The best order of 7 unequal ions in a quartic well

7 classical particles move on the x axis: 3 of kind A (charge q = 2, trap energy 0.5x⁴), 2 of kind B (charge q = 3, trap energy 0.75x⁴) and 2 of kind C (charge q = 4, trap energy x⁴). A pair at distance r adds qq′/r. Find the order in the ground state, and enclose its energy E₀.

Bounds, including the cost of other orders, are rounded outwards (lower ones down, upper ones up), and the closest rival's energy down and its slack up. Percentages come from the printed bounds.

In a fixed order each pair energy is convex in x′ − x, so it lies above its tangent at trial positions, a constant force qq′/r². The particles then decouple. With G the net force on one from the others, minimizing qx⁴/4 − Gx gives E ≥ E_trial − Σ [qx⁴/4 − Gx + ¾(G⁴/q)^(1/3)] for that whole order. Take ACBABCA at −2.174, −1.456, −0.66, 0, 0.66, 1.456, 2.174. For each later particle, a row gives the distance, the pair energy and the force on that particle.
A₁ | 0.718, 11.142061, 15.5182 | 1.514, 3.963012, 2.6176 | 2.174, 1.839926, 0.8463 | 2.834, 2.117149, 0.7471 | 3.63, 2.203857, 0.6071 | 4.348, 0.919963, 0.2116
C₂ | 0.796, 15.075377, 18.9389 | 1.456, 5.494505, 3.7737 | 2.116, 5.671078, 2.6801 | 2.912, 5.494505, 1.8868 | 3.63, 2.203857, 0.6071
B₃ | 0.66, 9.090909, 13.7741 | 1.32, 6.818182, 5.1653 | 2.116, 5.671078, 2.6801 | 2.834, 2.117149, 0.7471
A₄ | 0.66, 9.090909, 13.7741 | 1.456, 5.494505, 3.7737 | 2.174, 1.839926, 0.8463
B₅ | 0.796, 15.075377, 18.9389 | 1.514, 3.963012, 2.6176
C₆ | 0.718, 11.142061, 15.5182
particle | G | qx³ | slack
A₁ | −20.5479 | −20.5498 | 6.69×10⁻⁸
C₂ | −12.3684 | −12.3465 | 9.42×10⁻⁶
B₃ | −0.8101 | −0.8625 | 0.000355
A₄ | 0 | 0 | 0
B₅ | 0.8101 | 0.8625 | 0.000355
C₆ | 12.3684 | 12.3465 | 9.42×10⁻⁶
A₇ | 20.5479 | 20.5498 | 6.69×10⁻⁸
The rows' pair energies sum to 22.185968 + 33.939322 + 23.697318 + 16.42534 + 19.038389 + 11.142061, and the trap adds 31.610563. The minimum for ACBABCA is therefore in [158.03823, 158.03897].

trial for ACBABCA | lower | upper | gap/E₀
equal spacing 0.7 from −2.1, matched to the equilibrium | 131 | 159 | 18%
equilibrium rounded to 0.1 | 154.0 | 158.3 | 2.7%
equilibrium rounded to 0.01 | 158.014 | 158.044 | 0.019%
equilibrium rounded to 0.001 | 158.03823 | 158.03897 | 0.00047%

The closest rival, ACABBCA, taken at −2.173, −1.457, −0.755, −0.099, 0.656, 1.456, 2.174, has the unbalanced forces −0.0365, 0.0563, 0.0247, −0.0654, 0.0392, −0.0225, 0.0182, so it can't go below its energy less its slack, 158.1137 − 0.0083 = 158.1054. Certifying all 108 orders (up to reflection) at their equilibria, in interval arithmetic, took 0.2 s. The table has the lowest 14 and the highest two.
rank | order | spacings | E, at least
1 | ACBABCA | 0.72, 0.80, 0.66, 0.66, 0.80, 0.72 | 158.03893
2 | ACABBCA | 0.72, 0.70, 0.66, 0.76, 0.80, 0.72 | 158.1136
3 | ABCABCA | 0.64, 0.79, 0.74, 0.67, 0.80, 0.72 | 158.232
4 | ACBAACB | 0.72, 0.79, 0.65, 0.57, 0.71, 0.79 | 158.268
5 | ACABACB | 0.72, 0.70, 0.65, 0.66, 0.71, 0.79 | 158.301
6 | ACAABCB | 0.71, 0.69, 0.56, 0.66, 0.81, 0.79 | 158.336
7 | ABCBACA | 0.64, 0.79, 0.84, 0.66, 0.70, 0.72 | 158.341
8 | ABBACCA | 0.64, 0.71, 0.66, 0.75, 0.88, 0.72 | 158.370
9 | AACBBCA | 0.55, 0.69, 0.83, 0.77, 0.80, 0.72 | 158.422
10 | ABCACBA | 0.64, 0.79, 0.75, 0.75, 0.79, 0.64 | 158.440
11 | ABCAACB | 0.64, 0.78, 0.73, 0.57, 0.71, 0.79 | 158.448
12 | ABBCACA | 0.64, 0.71, 0.83, 0.74, 0.71, 0.72 | 158.486
13 | BCAAACB | 0.79, 0.70, 0.56, 0.56, 0.70, 0.79 | 158.514
14 | ACBAABC | 0.71, 0.79, 0.65, 0.56, 0.63, 0.78 | 158.514
107 | BAACBAC | 0.62, 0.53, 0.71, 0.83, 0.63, 0.69 | 159.45
108 | BAACCAB | 0.62, 0.54, 0.72, 0.92, 0.70, 0.63 | 159.49
The first equilibrium's energy is at most 158.03894. So 158.03893 ≤ E₀ ≤ 158.03894, and the ground state is ACBABCA. Any inequivalent order costs at least 0.074 more, about 0.047% of E₀.